Building Bazley's bound for ¹A₁, ³B₂ and ¹B₂ in B₃¹³⁺ (isosceles triangle with apex angle 120°, R = 0.4 bohr)

Two electrons move in the continuum around fixed nuclei: B(1) and B(3) are each a distance R from B(2), at an angle of 120°, where R = 0.4. In atomic units Ĥ = h₁ + h₂ + 1/r₁₂, with h = −∇²/2 − 5/r_B(1) − 5/r_B(2) − 5/r_B(3). Energies omit the nuclear repulsion, 2·25/0.4 + 25/0.693 ≈ 161.08. The point group is C2v, with B(1) at (0, 0.35, −0.07), B(2) at (0, 0, 0.13) and B(3) at (0, −0.35, −0.07). In each of the sectors ¹A₁ (totally symmetric), ³B₂ (transforming like y) and ¹B₂, the levels are E₀ ≤ E₁ ≤ …, with each multiplet counted once. Which configurations carry the lower bound on E₀?

Bounds are rounded outwards (lower ones down, upper ones up). Gaps and percentages come from the printed numbers.

The states of h below −5.2 are counted by the eigenvalues above 1 of its Birman–Schwinger kernel. Expanding that in 1950 Sturmians, with a bound on the rest, shows that eigenvalue number 31 is at most 0.966, so there are only 30: 13×a₁ + 7×b₂ + 7×b₁ + 3×a₂. Gaussian orbitals |i⟩ approximate those, and 4×a₁ + 3×b₂ + a₂ + 2×b₁ more, marked °, allow for correlation. Bounds on their residuals prove h ≥ Σ eᵢ|i⟩⟨i| − 5.2(1 − P), where P projects on all 40. These are the main ones used below, with their radius about the centre of charge, their mean inverse distance from each kind of centre (which shows where they sit) and their e:

orbital | √⟨r²⟩ | ⟨1/r_B(1)⟩ | ⟨1/r_B(2)⟩ | e
1a₁ | 0.316 | 3.01 | 4.84 | −38.928
1b₂ | 0.441 | 3.72 | 2.51 | −29.328
2a₁ | 0.470 | 2.69 | 3.57 | −22.911
3a₁ | 0.64 | 1.98 | 2.25 | −16.898
4a₁ | 0.75 | 1.77 | 1.60 | −14.335
2b₂ | 0.75 | 1.68 | 1.70 | −12.900
3b₂ | 0.98 | 1.46 | 1.29 | −11.880
7a₁ | 1.3 | 1.04 | 1.19 | −8.746
7b₂ | 1.8 | 0.82 | 0.77 | −6.655
14a₁° | 0.89 | 3.07 | 2.07 | −3.622
10b₂° | 0.96 | 2.93 | 1.97 | −1.849
17a₁° | 0.92 | 2.13 | 5.08 | −0.184

Without repulsion a configuration has its bare energy, the sum of its e. A state with an electron outside P is only known to lie above −38.928 − 5.2 = −44.128, a ceiling on every bound from these orbitals. Bazley's projection restores part of the repulsion: by Cauchy–Schwarz, 1/r₁₂ is at least the operator that is (Q r₁₂ Q)⁻¹ on a set Q of configurations and 0 elsewhere, so that replacement lowers every level. A bound is set either by an eigenvalue of the matrix inside Q or by something left outside. Q starts from the lowest configuration. Each later step adds the lowest one outside if that holds the bound down, and otherwise the one that gains most at that step. The first few give a certificate: with their bare energies D on a diagonal and a rounded matrix M ≥ Q r₁₂ Q, completing squares in D + M⁻¹ − x leaves as many negative ones as there are eigenvalues below x. That is done with the exact M⁻¹ and shown rounded, without terms under 0.0005, and rounding M and x can leave it a little below the table's row for the same configurations. The conclusions use each table's last row, and not these short certificates.

¹A₁ has 17·18/2 (a₁⊗a₁) + 10·11/2 (b₂⊗b₂) + 9·10/2 (b₁⊗b₁) + 4·5/2 (a₂⊗a₂) = 263 configurations. From above, 256 correlated Gaussians give −74.6557, which leaves 3.2003 to recover from bare (1a₁)².

added to Q | its bare energy | bound set by | E₀ ≥ | recovered
(1a₁)² | −38.928 − 38.928 = −77.856 | Q's matrix | −75.373 | 77.6%
(1b₂)² | −29.328 − 29.328 = −58.656 | Q's matrix | −75.283 | 80.4%
1a₁ 3a₁ | −38.928 − 16.898 = −55.826 | Q's matrix | −75.236 | 81.9%
1a₁ 2a₁ | −38.928 − 22.911 = −61.839 | Q's matrix | −75.194 | 83.2%
(2a₁)² | −22.911 − 22.911 = −45.822 | Q's matrix | −75.153 | 84.5%
1a₁ 4a₁ | −38.928 − 14.335 = −53.263 | Q's matrix | −75.138 | 84.9%
1a₁ 17a₁° | −38.928 − 0.184 = −39.112 | Q's matrix | −75.125 | 85.3%
all 263 |  | Q's matrix | −74.874 | 93.2%

For the first three, with x = −75.246:

rows of M | rows of M⁻¹, to four decimals | diagonal of D + M⁻¹ − x
0.404  −0.093  0.083 | 2.6237  0.3903  −0.2853 | 0.0137
−0.093  0.555  −0.096 | 0.3903  1.9085  0.2386 | 18.4985
0.083  −0.096  0.632 | −0.2853  0.2386  1.6560 | 21.0760

The quadratic form is about 21.076(v₃ − 0.014v₁ + 0.011v₂)² + 18.496(v₂ + 0.021v₁)² + 0.0015v₁². Outside Q nothing is below 1a₁ 2a₁ at −61.839, so E₀ ≥ −75.246, against the table's −75.236.

³B₂ has 17·10 (a₁⊗b₂) + 9·4 (b₁⊗a₂) = 206 configurations. From above, 256 correlated Gaussians give −66.3093, which leaves 1.9467 to recover from bare 1a₁ 1b₂.

added to Q | its bare energy | bound set by | E₀ ≥ | recovered
1a₁ 1b₂ | −38.928 − 29.328 = −68.256 | Q's matrix | −66.573 | 86.5%
1b₂ 3a₁ | −29.328 − 16.898 = −46.226 | Q's matrix | −66.523 | 89.0%
1b₂ 2a₁ | −29.328 − 22.911 = −52.239 | Q's matrix | −66.493 | 90.6%
1a₁ 3b₂ | −38.928 − 11.880 = −50.808 | Q's matrix | −66.478 | 91.3%
1a₁ 10b₂° | −38.928 − 1.849 = −40.777 | Q's matrix | −66.468 | 91.8%
1a₁ 7b₂ | −38.928 − 6.655 = −45.583 | Q's matrix | −66.458 | 92.4%
1b₂ 7a₁ | −29.328 − 8.746 = −38.074 | Q's matrix | −66.451 | 92.7%
all 206 |  | Q's matrix | −66.379 | 96.4%

For the first three, with x = −66.497:

rows of M | rows of M⁻¹, to four decimals | diagonal of D + M⁻¹ − x
0.595  −0.118  −0.092 | 1.7658  0.2545  0.2243 | 0.0068
−0.118  0.772  0.053 | 0.2545  1.3392  −0.0716 | 21.6102
−0.092  0.053  0.664 | 0.2243  −0.0716  1.5428 | 15.8008

The quadratic form is about 21.610(v₂ + 0.012v₁ − 0.003v₃)² + 15.801(v₃ + 0.014v₁)² + 0.0006v₁². Outside Q nothing is below 1a₁ 2b₂ at −51.828, so E₀ ≥ −66.497, against the table's −66.493.

¹B₂ has 17·10 (a₁⊗b₂) + 9·4 (b₁⊗a₂) = 206 configurations. From above, 256 correlated Gaussians give −65.1029, which leaves 3.1531 to recover from bare 1a₁ 1b₂.

added to Q | its bare energy | bound set by | E₀ ≥ | recovered
1a₁ 1b₂ | −38.928 − 29.328 = −68.256 | Q's matrix | −65.803 | 77.8%
1a₁ 3b₂ | −38.928 − 11.880 = −50.808 | Q's matrix | −65.740 | 79.8%
1a₁ 10b₂° | −38.928 − 1.849 = −40.777 | Q's matrix | −65.697 | 81.2%
1a₁ 7b₂ | −38.928 − 6.655 = −45.583 | Q's matrix | −65.651 | 82.6%
1b₂ 4a₁ | −29.328 − 14.335 = −43.663 | Q's matrix | −65.609 | 83.9%
1b₂ 2a₁ | −29.328 − 22.911 = −52.239 | Q's matrix | −65.563 | 85.4%
1b₂ 14a₁° | −29.328 − 3.622 = −32.950 | Q's matrix | −65.532 | 86.4%
all 206 |  | Q's matrix | −65.354 | 92.0%

For the first three, with x = −65.7:

rows of M | rows of M⁻¹, to four decimals | diagonal of D + M⁻¹ − x
0.408  −0.103  −0.061 | 2.5648  0.3072  0.2424 | 0.0088
−0.103  0.968  −0.137 | 0.3072  1.0949  0.2060 | 15.9869
−0.061  −0.137  0.819 | 0.2424  0.2060  1.2735 | 26.1965

The quadratic form is about 26.197(v₃ + 0.009v₁ + 0.008v₂)² + 15.985(v₂ + 0.019v₁)² + 0.0007v₁². Outside Q nothing is below 1b₂ 2a₁ at −52.239, so E₀ ≥ −65.7, against the table's −65.697.

Taking out of the full Q every configuration with an orbital of one symmetry lowers the bounds by:

orbitals | ¹A₁ | ³B₂ | ¹B₂
a₁ | 2.982 (to bare (1a₁)²) | 1.877 (to bare 1a₁ 1b₂) | 2.902 (to bare 1a₁ 1b₂)
b₂ | 0.135 | 1.877 (to bare 1a₁ 1b₂) | 2.902 (to bare 1a₁ 1b₂)
b₁ | 0.044 | 0.007 | 0.035
a₂ | 0.005 | 0.007 | 0.035

The full bounds took 16 s. In the vector that attains each (uncertified), the slack comes from the projected repulsion and from replacing h by e. Those two parts reach from the unrounded bound up to that vector's own true energy, and so need not add up to the gap to the Gaussians' upper bound. That gap is also given relative to the ionization energy (the ion's ground energy, from a separate trial function, less this level's upper bound: −38.910 + 74.655 = 35.745 for ¹A₁, −38.910 + 66.309 = 27.399 for ³B₂, −38.910 + 65.102 = 26.192 for ¹B₂).

sector | leading weights | true − projected repulsion | ⟨h₁ + h₂⟩ − bare | gap
¹A₁ | (1a₁)² 0.997, 1a₁ 2a₁ 0.00088, (1b₂)² 0.00086 | 3.1094 − 2.9171 = 0.1923 | 0.0376 | 0.2183 (0.61%)
³B₂ | 1a₁ 1b₂ 0.999, 1b₂ 2a₁ 0.00032, 1b₂ 3a₁ 0.00023 | 1.8824 − 1.8591 = 0.0233 | 0.0482 | 0.0697 (0.25%)
¹B₂ | 1a₁ 1b₂ 0.997, 1a₁ 3b₂ 0.00088, 1b₂ 2a₁ 0.00080 | 3.0587 − 2.8438 = 0.2149 | 0.0502 | 0.2511 (0.96%)